Handy–Bessis bounds for the triple well 0.1x¹² + 3x¹⁰ − 4x⁶ + 0.25x⁴

A particle on the whole line has H = ½p² + V, with V = 0.1x¹² + 3x¹⁰ − 4x⁶ + 0.25x⁴ and ħ = m = 1. V has local minima of −0.908 at x ≈ ±0.926; a local minimum of 0 at x = 0; local maxima of 1.45×10⁻⁴ at x ≈ ±0.204. Bound the lowest level, E₀.

Bounds, including derived ones, are rounded outwards (lower ones down, upper ones up). Widths come from the printed numbers.

The lowest state has no node, so μₜ = ∫xᵗψ dx are the moments of a positive measure. For a test function h, (H − E)h = R with
  R = −0.5h″ + (0.1x¹² + 3x¹⁰ − 4x⁶ + 0.25x⁴ − E)h.
At E = E₀, ∫Rψ dx = 0. Taking h = xᵗ for even t gives
  0.1μₜ₊₁₂ + 3μₜ₊₁₀ − 4μₜ₊₆ + 0.25μₜ₊₄ − Eμₜ − 0.5t(t − 1)μₜ₋₂ = 0
With μ₀ = 1, in terms of E, μ₂, μ₄, μ₆, μ₈ and μ₁₀,
  μ₁₂ = 10E − 2.5μ₄ + 40μ₆ − 30μ₁₀
  μ₁₄ = 10 − 300E + 10Eμ₂ + 75μ₄ − 1202.5μ₆ + 40μ₈ + 900μ₁₀
  μ₁₆ = −300 + 9000E + 60μ₂ − 300Eμ₂ − 2250μ₄ + 10Eμ₄ + 36075μ₆ − 1202.5μ₈ − 26960μ₁₀
  μ₁₈ = 9000 − 269600E − 1800μ₂ + 9000Eμ₂ + 67550μ₄ − 300Eμ₄ − 1080650μ₆ + 10Eμ₆ + 36075μ₈ + 807597.5μ₁₀
  μ₂₀ = −269600 + 8075975E + 54000μ₂ − 269600Eμ₂ − 2023493.75μ₄ + 9000Eμ₄ + 32371580μ₆ − 300Eμ₆ − 1080650μ₈ + 10Eμ₈ − 24191850μ₁₀

Their Hankel matrix must be positive. For instance,
  μ₈μ₁₂ − μ₁₀² = 10Eμ₈ − μ₁₀² − 30μ₁₀μ₈ − 2.5μ₄μ₈ + 40μ₆μ₈ ≥ 0
  μ₁₀μ₁₄ − μ₁₂² = −100E² + 10μ₁₀ + 300Eμ₁₀ + 50Eμ₄ − 800Eμ₆ + 10Eμ₁₀μ₂ − 75μ₁₀μ₄ + 1197.5μ₁₀μ₆ + 40μ₁₀μ₈ − 6.25μ₄² + 200μ₄μ₆ − 1600μ₆² ≥ 0
Where that fails, some h has R > 0, which the integral above forbids at E₀. At E = 0.1,
  h = x⁶ − 3x⁴ − 2x² + 9
  h″ = 30x⁴ − 36x² − 4
  R = 0.1x¹⁸ + 2.7x¹⁶ − 9.2x¹⁴ − 9.1x¹² + 39.25x¹⁰ + 7.25x⁸ − 36.6x⁶ − 12.45x⁴ + 18.2x² + 1.1
R is positive, with minimum 0.61 at x ≈ ±0.943. As h > 0 too, the local energy E + R/h exceeds E, and E₀ > 0.1 (Barta).
At E = 1,
  h = x⁶ − 10x⁴ + 40x² − 41
  h″ = 30x⁴ − 120x² + 80
  R = 0.1x¹⁸ + 2x¹⁶ − 26x¹⁴ + 111.9x¹² − 82.75x¹⁰ − 162.5x⁸ + 173x⁶ − 15.25x⁴ + 20x² + 1
R is positive, with minimum 1.0 at x = 0. Here h changes sign at x ≈ ±1.23. Kept only where h < 0, so that hR < 0, the test function is a trial state of energy below E, so E₀ < 1.
The table has the best bounds found as more moments are used, each with an exactly checked h. Diagonalization guides the search for E. The interval's width is relative to the first excitation energy, E₁ − E₀ ≈ 1.91.

moments up to | largest parity block | E₀ | width | seconds
x¹² | 4 | ≥ −0.92 | — | 0.03
x¹⁴ | 4 | ≥ −0.92 | — | 0.04
x¹⁶ | 5 | ≥ −0.63 | — | 0.04
x²⁰ | 6 | [0.46, 0.82] | 0.19 | 0.05
x²⁴ | 7 | [0.48, 0.611] | 0.069 | 0.06
x²⁸ | 8 | [0.570, 0.598] | 0.015 | 0.08
x³² | 9 | [0.5733, 0.5792] | 0.0031 | 0.1
x⁴⁰ | 11 | [0.57749, 0.57775] | 1.4×10⁻⁴ | 0.2

Any positive factor may multiply both the measure and the test function, which changes the recursion. With moments up to x²⁴, and factors scaled to the diagonalized state's size:

factor | E₀ | width
exp(−0.4x²) | [0.48, 0.601] | 0.063
exp(−x²) | [0.530, 0.63] | 0.052
exp(−3x²) | [0.47, 0.64] | 0.089
exp(−0.3x⁴) | [0.548, 0.595] | 0.025
exp(−x⁴) | [0.564, 0.583] | 0.0099
exp(−2x⁴) | [0.44, 0.68] | 0.13

With the factor exp(−x⁴),
  R = −0.5h″ + 4x³h′ + (0.1x¹² + 3x¹⁰ − 12x⁶ + 0.25x⁴ + 6x² − E)h
  0.1μₜ₊₁₂ + 3μₜ₊₁₀ − 12μₜ₊₆ + 0.25μₜ₊₄ + 2(2t + 3)μₜ₊₂ − Eμₜ − 0.5t(t − 1)μₜ₋₂ = 0
At E = 0.4,
  h = x⁴ − 0.5x² + 1.23
  h′ = 4x³ − x
  h″ = 12x² − 1
  R = 0.1x¹⁶ + 2.95x¹⁴ − 1.377x¹² − 8.31x¹⁰ + 6.25x⁸ + 7.115x⁶ − 7.0925x⁴ + 1.58x² + 0.008
R is positive, with minimum 0.0080 at x = 0. Also h > 0, so E₀ > 0.4.
At E = 0.585,
  h = x¹⁰ − 2.55x⁸ + 3.8x⁶ − 7.1x⁴ + 3.92x² − 6.71
  h′ = 10x⁹ − 20.4x⁷ + 22.8x⁵ − 28.4x³ + 7.84x
  h″ = 90x⁸ − 142.8x⁶ + 114x⁴ − 85.2x² + 7.84
  R = 0.1x²² + 2.745x²⁰ − 7.27x¹⁸ − 1.31x¹⁶ + 9.942x¹⁴ + 10.8515x¹² − 31.465x¹⁰ + 21.67675x⁸ − 5.523x⁶ + 0.356x⁴ + 0.0468x² + 0.00535
R is positive, with minimum 0.0053 at x = 0. Here h changes sign at x ≈ ±1.48, so E₀ < 0.585.

moments up to | E₀ with this factor | width | seconds
x¹² | ≥ −7.23 | — | 0.03
x¹⁴ | [−1.05, 1.65] | 1.4 | 0.04
x¹⁶ | [0.42, 1.65] | 0.64 | 0.04
x²⁰ | [0.51, 0.65] | 0.073 | 0.04
x²⁴ | [0.564, 0.583] | 0.0099 | 0.06
x²⁸ | [0.57723, 0.5807] | 0.0018 | 0.09
x³² | [0.57727, 0.57776] | 2.6×10⁻⁴ | 0.1
x⁴⁰ | [0.5776733, 0.577683] | 5.1×10⁻⁶ | 0.2

Perturbation theory about the oscillator 18x², whose lowest state is exp(−3x²), multiplies that state by 1 + h₁ + h₂ + …, with
  h₁ = (8392675x² + 196550x⁴ + 406640x⁶ − 267120x⁸ − 284928x¹⁰ − 7680x¹²)/5529600
Its partial sums, of the terms as rounded, compare with the best bounds on E₀ as follows.

order | energy term | sum | (sum − nearer bound)/(E₁ − E₀)
0 and 1 | ≈ 1.482 | 1.482 | 0.47
2 | ≈ −0.394 | 1.088 | 0.27
3 | ≈ −0.199 | 0.889 | 0.16
4 | ≈ −0.146 | 0.743 | 0.087
5 | ≈ 1.026 | 1.769 | 0.62
6 | ≈ −92.280 | −90.511 | −48

Let E* be the lowest level for odd states. With test functions x exp(−x⁴) h,
  R = −0.5h″ + (4x³ − x⁻¹)h′ + (0.1x¹² + 3x¹⁰ − 12x⁶ + 0.25x⁴ + 10x² − E)h
  0.1μₜ₊₁₂ + 3μₜ₊₁₀ − 12μₜ₊₆ + 0.25μₜ₊₄ + 2(2t + 5)μₜ₊₂ − Eμₜ − 0.5t(t + 1)μₜ₋₂ = 0
  μ₁₂ = 10E − 100μ₂ − 2.5μ₄ + 120μ₆ − 30μ₁₀
  μ₁₄ = 30 − 300E + 3000μ₂ + 10Eμ₂ − 105μ₄ − 3602.5μ₆ + 120μ₈ + 900μ₁₀
  μ₁₆ = −900 + 9000E − 89900μ₂ − 300Eμ₂ + 3150μ₄ + 10Eμ₄ + 107815μ₆ − 3602.5μ₈ − 26880μ₁₀
At E = 2.3,
  h = x⁸ − 10x⁶ + 30x⁴ − 23x² + 29.8
  h′ = 8x⁷ − 60x⁵ + 120x³ − 46x
  h″ = 56x⁶ − 300x⁴ + 360x² − 46
  R = 0.1x²⁰ + 2x¹⁸ − 27x¹⁶ + 75.7x¹⁴ + 54.23x¹² − 231.1x¹⁰ − 58.8x⁸ + 403.65x⁶ − 265.55x⁴ + 50.9x² + 0.46
R is positive, with minimum 0.37 at x ≈ ±0.685. Also h > 0, so E* > 2.3.
At E = 2.66,
  h = x⁶ − 2.9x⁴ + 2.4x² − 2.9
  h′ = 6x⁵ − 11.6x³ + 4.8x
  h″ = 30x⁴ − 34.8x² + 4.8
  R = 0.1x¹⁸ + 2.71x¹⁶ − 8.46x¹⁴ − 5.09x¹² + 26.35x¹⁰ + 4.475x⁸ − 42.66x⁶ + 29.189x⁴ − 6.384x² + 0.514
R is positive, with minimum 0.059 at x ≈ ±0.872. Here h changes sign at x ≈ ±1.55, so E* < 2.66.
Moments up to x⁴⁰ put E* in [2.486361, 2.486381], and E* − E₀ in [1.9086780, 1.9087077].